Moment hierarchy for the spin-1/2 Heisenberg model on an eight-coordinated tetragonal net, J = (1, 0.2, 1)

Spins 1/2 sit on an infinite eight-coordinated tetragonal net. Its 3D cell has four sites (A1 to A4), and A2(−1,1,0) is A2 shifted by (−1,1,0) cells. Each cell's 16 bonds form three symmetry classes:
class 1, J₁ = 1: A1–A2, A1–A2(−1,1,0), A3–A4, A3–A4(1,1,0) (making chains)
class 2, J₂ = 0.2: A1–A3, A1–A3(−1,0,−1), A1–A4(0,1,0), A1–A4(0,0,−1), A2–A3(0,−1,0), A2–A3(0,0,−1), A2–A4, A2–A4(1,0,−1) (making separate nets)
class 3, J₃ = 1: A1–A1(0,0,1), A2–A2(0,0,1), A3–A3(0,0,1), A4–A4(0,0,1) (making chains)
H = Σ J Sᵢ·Sⱼ counts each bond once, with ħ = 1. Bound the ground-state energy per site, e.

Bounds and proved ranges are rounded outwards (lower ends down, upper ends up), and a tiny safety margin can shift even round values. Gaps and percentages come from the printed numbers.

Let c₁, c₂, c₃ be the means of ⟨S·S⟩ over each class. Then e = c₁ + 0.4 c₂ + c₃. Squares give a first bound. Their four-spin terms cancel by S×S = iS, and an unbonded pair is given its extreme S·S.
Let S be A1's spin, and L₁ the sum over A2, A2(−1,1,0), L₂ the sum over A3, A3(−1,0,−1), A4(0,1,0), A4(0,0,−1) and L₃ the sum over A1(0,0,1), A1(0,0,−1). For U = −3.25 S − 0.5 L₁ − 0.09 L₂ − 0.5 L₃ + iS×(L₁ + 0.17 L₂ + L₃) and V = 1.63 + S·(L₁ + 0.17 L₂ + L₃),
  0 ≤ U†·U + V² = 10.578775 + 11.01 S·L₁ + 2.1847 S·L₂ + 11.01 S·L₃ + L₁² + 0.345 L₁·L₂ + 2L₁·L₃ + 0.029775 L₂² + 0.345 L₂·L₃ + L₃².
On average S·L₁ = 2c₁, S·L₂ = 4c₂, S·L₃ = 2c₃, L₁² ≤ 2, L₁·L₂ ≤ 2, L₁·L₃ ≤ 1, L₂² ≤ 6, L₂·L₃ ≤ 2 and L₃² ≤ 2, so 22.02 c₁ + 8.7388 c₂ + 22.02 c₃ ≥ −18.137425.
Multiplying by 0.04541 gives e ≥ −0.82363 + R, with the remainder R = 0.00008 c₁ + 0.00318 c₂ + 0.00008 c₃ (rounded away from zero). Since c₁ ≥ −3/4, c₂ ≥ −3/4 and c₃ ≥ −3/4, R ≥ −0.00251. So e ≥ −0.8262.

Any state bounds e from above. These repeat a unit along the given cell vectors, perhaps with commuting or disjoint gates on top, so that interval arithmetic can evaluate them on the infinite lattice.
optimized unit | repeated by | e ≤
eight unentangled spins | (1,0,1) (0,1,1) (0,0,2) | −0.6 + 10⁻⁶
eight spins with 32 commuting gates exp(−iθSᶻSᶻ), one a bond, in local axes | (1,0,1) (0,1,1) (0,0,2) | −0.7206
two 8-site clusters | (1,1,−2) (1,0,1) (0,1,1) | −0.6818
one 16-site cluster joined by four 4-site gates | (1,1,0) (1,−1,0) (0,0,2) | −0.7304

The matrix ⟨P†Q⟩ over any list of operators is positive semidefinite in every state. A ground state averaged over symmetries keeps its energy, so entries can be equated under translations and 16 point operations, and many vanish or coincide by spin symmetries and time reversal. Optimizing over the remaining entries, or moments, is a semidefinite program, whose dual certificate is verified in interval arithmetic. The list is centred on A1, with 1 included, and reach is the sum of an operator's sites' distances from the centre, in bonds. For example, with A1, A2, A3 as sites 0 to 2, the matrix's real part, summed over components, includes
P \ Q | S₀ | S₁ | S₂ | iS₀×S₁ | iS₀×S₂
S₀ | 3/4 | c₁ | c₂ | −c₁ | −c₂
S₁ | c₁ | 3/4 | ⟨S₁·S₂⟩ | c₁ | 0
S₂ | c₂ | ⟨S₁·S₂⟩ | 3/4 | 0 | c₂
iS₀×S₁ | −c₁ | c₁ | 0 | 3/8 − (1/2)c₁ | (1/2)⟨S₁·S₂⟩
iS₀×S₂ | −c₂ | 0 | c₂ | (1/2)⟨S₁·S₂⟩ | 3/8 − (1/2)c₂

rung | operators added (how many) | moments | e ≥ | relative gap to −0.7304 | uncertified c₁, c₂, c₃ | seconds
1 | Sᵢ to reach 1 (9) | 11 | −1.8001 | 146% | −0.75, −0.75, −0.75 | <0.1
2 | Sᵢ to reach 2 (39) | 59 | −1.8001 | 146% | −0.75, −0.75, −0.75 | <0.1
3 | Sᵢ·Sⱼ on bonds to reach 3 (64) | 270 | −1.1345 | 55% | −0.49, −0.40, −0.49 | <0.1
4 | Sᵢ×Sⱼ on bonds to reach 1 (8) | 270 | −0.8073 | 11% | −0.36, −0.22, −0.36 | <0.1
5 | rank-2 SᵢSⱼ on bonds to reach 1 (8) | 270 | −0.8073 | 11% | −0.36, −0.22, −0.36 | <0.1
6 | products of spins two steps apart to reach 2 (174) | 1336 | −0.7782 | 6.5% | −0.35, −0.20, −0.35 | 1
7 | three-spin products to reach 2 (112) | 1336 | −0.7780 | 6.5% | −0.35, −0.20, −0.35 | 2
8 | Sᵢ×Sⱼ on bonds to reach 3 (64); rank-2 SᵢSⱼ on bonds to reach 3 (64); three-spin products to reach 3 (336) | 2454 | −0.7612 | 4.2% | −0.34, −0.20, −0.34 | 14
Rank 2 is the symmetric traceless part of the tensor product, and pairs two steps apart get all three products. Three-spin products live on connected triples, as Sᵢ(Sⱼ·Sₖ) and Sᵢ·(Sⱼ×Sₖ). The levels of a three-arm star require c₁ + c₂ + c₃ ≥ −1.25, but rungs 1, 2 and 3 have −2.25, −2.25 and −1.38. Rung 4 has −0.94.

Starting from rung 7's −0.7780, each group of operators is either dropped or extended by one shell, and the extensions' gains were used to choose rung 8:
operators | e ≥ if dropped | next reach (how many) | moments | e ≥ if extended
Sᵢ | −0.7781 | 3 (117) | 2781 | −0.7635
Sᵢ·Sⱼ on bonds | −0.7782 | not run | – | –
Sᵢ×Sⱼ on bonds | −0.7780 | 3 (64) | 2454 | −0.7646
rank-2 SᵢSⱼ on bonds | −0.7780 | 3 (64) | 2454 | −0.7780
products of spins two steps apart | −0.8036 | not run | – | –
three-spin products | −0.7782 | 3 (336) | 2454 | −0.7648
Dropping products of spins two steps apart costs most, 0.0256 or 54% of that rung's gap. Of the extensions that were run, that of Sᵢ gains most, 0.0145 or 30% of that rung's gap. Adding Sᵢ·Sⱼ on bonds gained 0.6656 at first, but only 0.0002 of that is lost by dropping them now.

Rung 8 raises the −0.8262 worked out above to −0.7612, with a separate certificate that isn't printed. So −0.7612 ≤ e ≤ −0.7304, which is 0.1304 to 0.1612 below the unentangled state's −0.6. Quantum Monte Carlo on 1440 sites at temperature 1/40 gives an uncertified −0.7375 ± 0.0001, 77% of the way from the lower bound to the upper. Minimizing and maximizing a mean under rung 7 and e ≤ −0.7304 bounds it too.
symmetry-averaged mean | rung 8, uncertified | best trial state | proved range
c₁ | −0.340 | −0.326 | −0.435 to −0.228
c₂ | −0.200 | −0.197 | −0.294 to −0.017
c₃ | −0.341 | −0.326 | −0.435 to −0.228
S·S on A1–A4 (2 steps) | 0.187 | not run | 0.005 to 0.246
S·S on A1–A2(−1,0,0) (2 steps) | 0.186 | not run | ≥ −0.233
S·S on A1–A2(−1,0,1) (3 steps) | −0.197 | not run | ≥ −0.402
S·S on A1–A1(1,0,0) (3 steps) | −0.193 | not run | not run

At other values of J₃, rung 7 and a state with commuting gates, its repeating unit and angles chosen afresh for each row, give these bounds, beside the rung's uncertified means:
J₃ | e ≥ | e ≤ | relative gap | c₁ | c₂ | c₃ | S·S on A1–A4
0.25 | −0.5599 | −0.5169 | 8.3% | −0.43 | −0.19 | −0.21 | 0.18
0.5 | −0.6208 | −0.5760 | 7.8% | −0.40 | −0.20 | −0.27 | 0.19
0.75 | −0.6946 | −0.6445 | 7.8% | −0.38 | −0.20 | −0.32 | 0.19
1.25 | −0.8685 | −0.8023 | 8.3% | −0.33 | −0.19 | −0.37 | 0.18
1.5 | −0.9645 | −0.8883 | 8.6% | −0.30 | −0.18 | −0.39 | 0.17
2 | −1.1679 | −1.0689 | 9.3% | −0.27 | −0.15 | −0.42 | 0.15